Building Bazley's bound for ¹Σ⁺, ³Σ⁺ and ³Π in CHeH⁷⁺ (line with spacings R and 3R/2, R = 0.8 bohr)

Two electrons move in the continuum around fixed nuclei: C, H and He lie on a line in that order, with spacings R and 3R/2, where R = 0.8. In atomic units Ĥ = h₁ + h₂ + 1/r₁₂, with h = −∇²/2 − 6/r_C − 1/r_H − 2/r_He. Energies omit the nuclear repulsion, 6/0.8 + 2/1.2 + 12/2 ≈ 15.167. The point group is C∞v, of whose rotations about the z axis only multiples of 45° are used to sort the states. In each of the sectors ¹Σ⁺ (totally symmetric), ³Σ⁺ and ³Π (transforming like x), the levels are E₀ ≤ E₁ ≤ …, with each multiplet counted once. Which configurations carry the lower bound on E₀?

Bounds are rounded outwards (lower ones down, upper ones up). Gaps and percentages come from the printed numbers.

The states of h below −2.61 are counted by the eigenvalues above 1 of its Birman–Schwinger kernel. Expanding that in 1518 Sturmians, with a bound on the rest, shows that eigenvalue number 19 is at most 0.959, so there are only 18: 8×σ + 4×π + δ. Gaussian orbitals |i⟩ approximate those, and 7×σ + 3×π + δ more, marked °, allow for correlation. Bounds on their residuals prove h ≥ Σ eᵢ|i⟩⟨i| − 2.61(1 − P), where P projects on all 33. These are the main ones used below, with their radius about the centre of charge, their mean inverse distance from each kind of centre (which shows where they sit) and their e:

orbital | √⟨r²⟩ | ⟨1/r_C⟩ | ⟨1/r_H⟩ | ⟨1/r_He⟩ | e
1σ | 0.600 | 6.00 | 1.26 | 0.50 | −20.262
2σ | 0.741 | 1.48 | 2.08 | 0.79 | −7.763
1π | 0.964 | 1.55 | 1.07 | 0.51 | −6.508
3σ | 1.28 | 1.55 | 0.79 | 0.44 | −6.064
4σ | 1.5 | 0.76 | 0.96 | 1.99 | −5.665
2π | 1.5 | 0.78 | 0.87 | 0.72 | −4.025
6σ | 1.7 | 0.84 | 0.87 | 1.05 | −3.334
3π | 2.0 | 0.74 | 0.62 | 0.38 | −3.277
7σ | 2.4 | 0.74 | 0.48 | 0.31 | −3.044
4π | 2.1 | 0.58 | 0.60 | 0.68 | −2.713
5π° | 1.7 | 1.19 | 0.75 | 0.43 | −1.633
10σ° | 1.6 | 1.09 | 1.55 | 1.00 | −1.323
11σ° | 1.8 | 1.27 | 1.27 | 0.45 | −1.017
7π° | 0.77 | 4.05 | 1.22 | 0.50 | 7.814
14σ° | 0.73 | 4.03 | 1.79 | 0.56 | 8.130
15σ° | 0.74 | 9.59 | 1.23 | 0.50 | 13.781

Without repulsion a configuration has its bare energy, the sum of its e. A state with an electron outside P is only known to lie above −20.262 − 2.61 = −22.872, a ceiling on every bound from these orbitals. Bazley's projection restores part of the repulsion: by Cauchy–Schwarz, 1/r₁₂ is at least the operator that is (Q r₁₂ Q)⁻¹ on a set Q of configurations and 0 elsewhere, so that replacement lowers every level. A bound is set either by an eigenvalue of the matrix inside Q or by something left outside. Q starts from the lowest configuration. Each later step adds the lowest one outside if that holds the bound down, and otherwise the one that gains most at that step. The first few give a certificate: with their bare energies D on a diagonal and a rounded matrix M ≥ Q r₁₂ Q, completing squares in D + M⁻¹ − x leaves as many negative ones as there are eigenvalues below x. That is done with the exact M⁻¹ and shown rounded, without terms under 0.0005, and rounding M and x can leave it a little below the table's row for the same configurations. The conclusions use each table's last row, and not these short certificates.

¹Σ⁺ has 15·16/2 (σ⊗σ) + 7·8/2 (π⊗π) + 2·3/2 (δ⊗δ) = 151 configurations. From above, 128 correlated Gaussians give −36.9266, which leaves 3.5974 to recover from bare (1σ)².

added to Q | its bare energy | bound set by | E₀ ≥ | recovered
(1σ)² | −20.262 − 20.262 = −40.524 | Q's matrix | −37.784 | 76.2%
1σ 15σ° | −20.262 + 13.781 = −6.481 | Q's matrix | −37.718 | 78.0%
1σ 3σ | −20.262 − 6.064 = −26.326 | Q's matrix | −37.652 | 79.8%
1σ 2σ | −20.262 − 7.763 = −28.025 | Q's matrix | −37.621 | 80.7%
1σ 11σ° | −20.262 − 1.017 = −21.279 | Q's matrix | −37.593 | 81.5%
1σ 7σ | −20.262 − 3.044 = −23.306 | Q's matrix | −37.552 | 82.6%
1σ 4σ | −20.262 − 5.665 = −25.927 | Q's matrix | −37.527 | 83.3%
all 151 |  | Q's matrix | −37.183 | 92.9%

For the first three, with x = −37.664:

rows of M | rows of M⁻¹, to four decimals | diagonal of D + M⁻¹ − x
0.366  −0.062  −0.082 | 2.8742  0.4631  0.2835 | 0.0142
−0.062  0.424  −0.064 | 0.4631  2.4577  0.2086 | 33.6407
−0.082  −0.064  0.936 | 0.2835  0.2086  1.1075 | 12.4455

The quadratic form is about 33.641(v₂ + 0.014v₁ + 0.006v₃)² + 12.444(v₃ + 0.023v₁)² + 0.0015v₁². Outside Q nothing is below 1σ 2σ at −28.025, so E₀ ≥ −37.664, against the table's −37.652.

³Σ⁺ has 15·14/2 (σ⊗σ) + 7·6/2 (π⊗π) + 2·1/2 (δ⊗δ) = 127 configurations. From above, 256 correlated Gaussians give −26.8418, which leaves 1.1832 to recover from bare 1σ 2σ.

added to Q | its bare energy | bound set by | E₀ ≥ | recovered
1σ 2σ | −20.262 − 7.763 = −28.025 | Q's matrix | −26.984 | 88.0%
1σ 4σ | −20.262 − 5.665 = −25.927 | Q's matrix | −26.952 | 90.7%
1σ 6σ | −20.262 − 3.334 = −23.596 | Q's matrix | −26.936 | 92.0%
1σ 10σ° | −20.262 − 1.323 = −21.585 | Q's matrix | −26.919 | 93.5%
2σ 3σ | −7.763 − 6.064 = −13.827 | Q's matrix | −26.913 | 94.0%
1σ 14σ° | −20.262 + 8.130 = −12.132 | Q's matrix | −26.908 | 94.4%
2σ 14σ° | −7.763 + 8.130 = 0.367 | Q's matrix | −26.903 | 94.8%
all 127 |  | Q's matrix | −26.854 | 99.0%

For the first three, with x = −26.938:

rows of M | rows of M⁻¹, to four decimals | diagonal of D + M⁻¹ − x
0.961  −0.281  −0.134 | 1.1150  0.1967  0.1209 | 0.0280
−0.281  1.813  −0.358 | 0.1967  0.6086  0.1343 | 1.6196
−0.134  −0.358  1.818 | 0.1209  0.1343  0.5854 | 3.9274

The quadratic form is about 3.927(v₃ + 0.031v₁ + 0.034v₂)² + 1.615(v₂ + 0.119v₁)² + 0.0013v₁². Outside Q nothing is below 1σ 3σ at −26.326, so E₀ ≥ −26.938, against the table's −26.936.

³Π has 15·7 (σ⊗π) + 7·2 (π⊗δ) = 119 configurations. From above, 256 correlated Gaussians give −25.4376, which leaves 1.3324 to recover from bare 1σ 1π.

added to Q | its bare energy | bound set by | E₀ ≥ | recovered
1σ 1π | −20.262 − 6.508 = −26.770 | Q's matrix | −25.613 | 86.8%
1σ 3π | −20.262 − 3.277 = −23.539 | Q's matrix | −25.587 | 88.8%
1σ 5π° | −20.262 − 1.633 = −21.895 | Q's matrix | −25.556 | 91.1%
1σ 2π | −20.262 − 4.025 = −24.287 | Q's matrix | −25.538 | 92.5%
1σ 7π° | −20.262 + 7.814 = −12.448 | Q's matrix | −25.525 | 93.4%
1σ 4π | −20.262 − 2.713 = −22.975 | Q's matrix | −25.517 | 94.0%
1π 3σ | −6.508 − 6.064 = −12.572 | Q's matrix | −25.511 | 94.5%
all 119 |  | Q's matrix | −25.455 | 98.7%

For the first three, with x = −25.558:

rows of M | rows of M⁻¹, to four decimals | diagonal of D + M⁻¹ − x
0.865  −0.209  −0.142 | 1.2334  0.1933  0.1865 | 0.0214
−0.209  1.775  −0.458 | 0.1933  0.6451  0.2284 | 2.6641
−0.142  −0.458  1.414 | 0.1865  0.2284  0.7999 | 4.4629

The quadratic form is about 4.463(v₃ + 0.042v₁ + 0.051v₂)² + 2.652(v₂ + 0.069v₁)² + 0.0009v₁². Outside Q nothing is below 1σ 2π at −24.287, so E₀ ≥ −25.558, against the table's −25.556.

Taking out of the full Q every configuration with an orbital of one symmetry lowers the bounds by:

orbitals | ¹Σ⁺ | ³Σ⁺ | ³Π
σ | 3.341 (to bare (1σ)²) | 1.171 (to bare 1σ 2σ) | 1.315 (to bare 1σ 1π)
π | 0.107 | 0.011 | 1.315 (to bare 1σ 1π)
δ | 0.002 | under 0.001 | 0.014

The full bounds took 33 s. In the vector that attains each (uncertified), the slack comes from the projected repulsion and from replacing h by e. Those two parts reach from the unrounded bound up to that vector's own true energy, and so need not add up to the gap to the Gaussians' upper bound. That gap is also given relative to the ionization energy (the ion's ground energy, from a separate trial function, less this level's upper bound: −20.258 + 36.926 = 16.668 for ¹Σ⁺, −20.258 + 26.841 = 6.583 for ³Σ⁺, −20.258 + 25.437 = 5.179 for ³Π).

sector | leading weights | true − projected repulsion | ⟨h₁ + h₂⟩ − bare | gap
¹Σ⁺ | (1σ)² 0.994, 1σ 3σ 0.0014, 1σ 2σ 0.0012 | 3.5040 − 3.2452 = 0.2588 | 0.0131 | 0.2564 (1.5%)
³Σ⁺ | 1σ 2σ 0.969, 1σ 4σ 0.022, 1σ 3σ 0.0050 | 1.1048 − 1.0978 = 0.0070 | 0.0060 | 0.0122 (0.19%)
³Π | 1σ 1π 0.980, 1σ 2π 0.0082, 1σ 3π 0.0070 | 1.2600 − 1.2488 = 0.0112 | 0.0088 | 0.0174 (0.34%)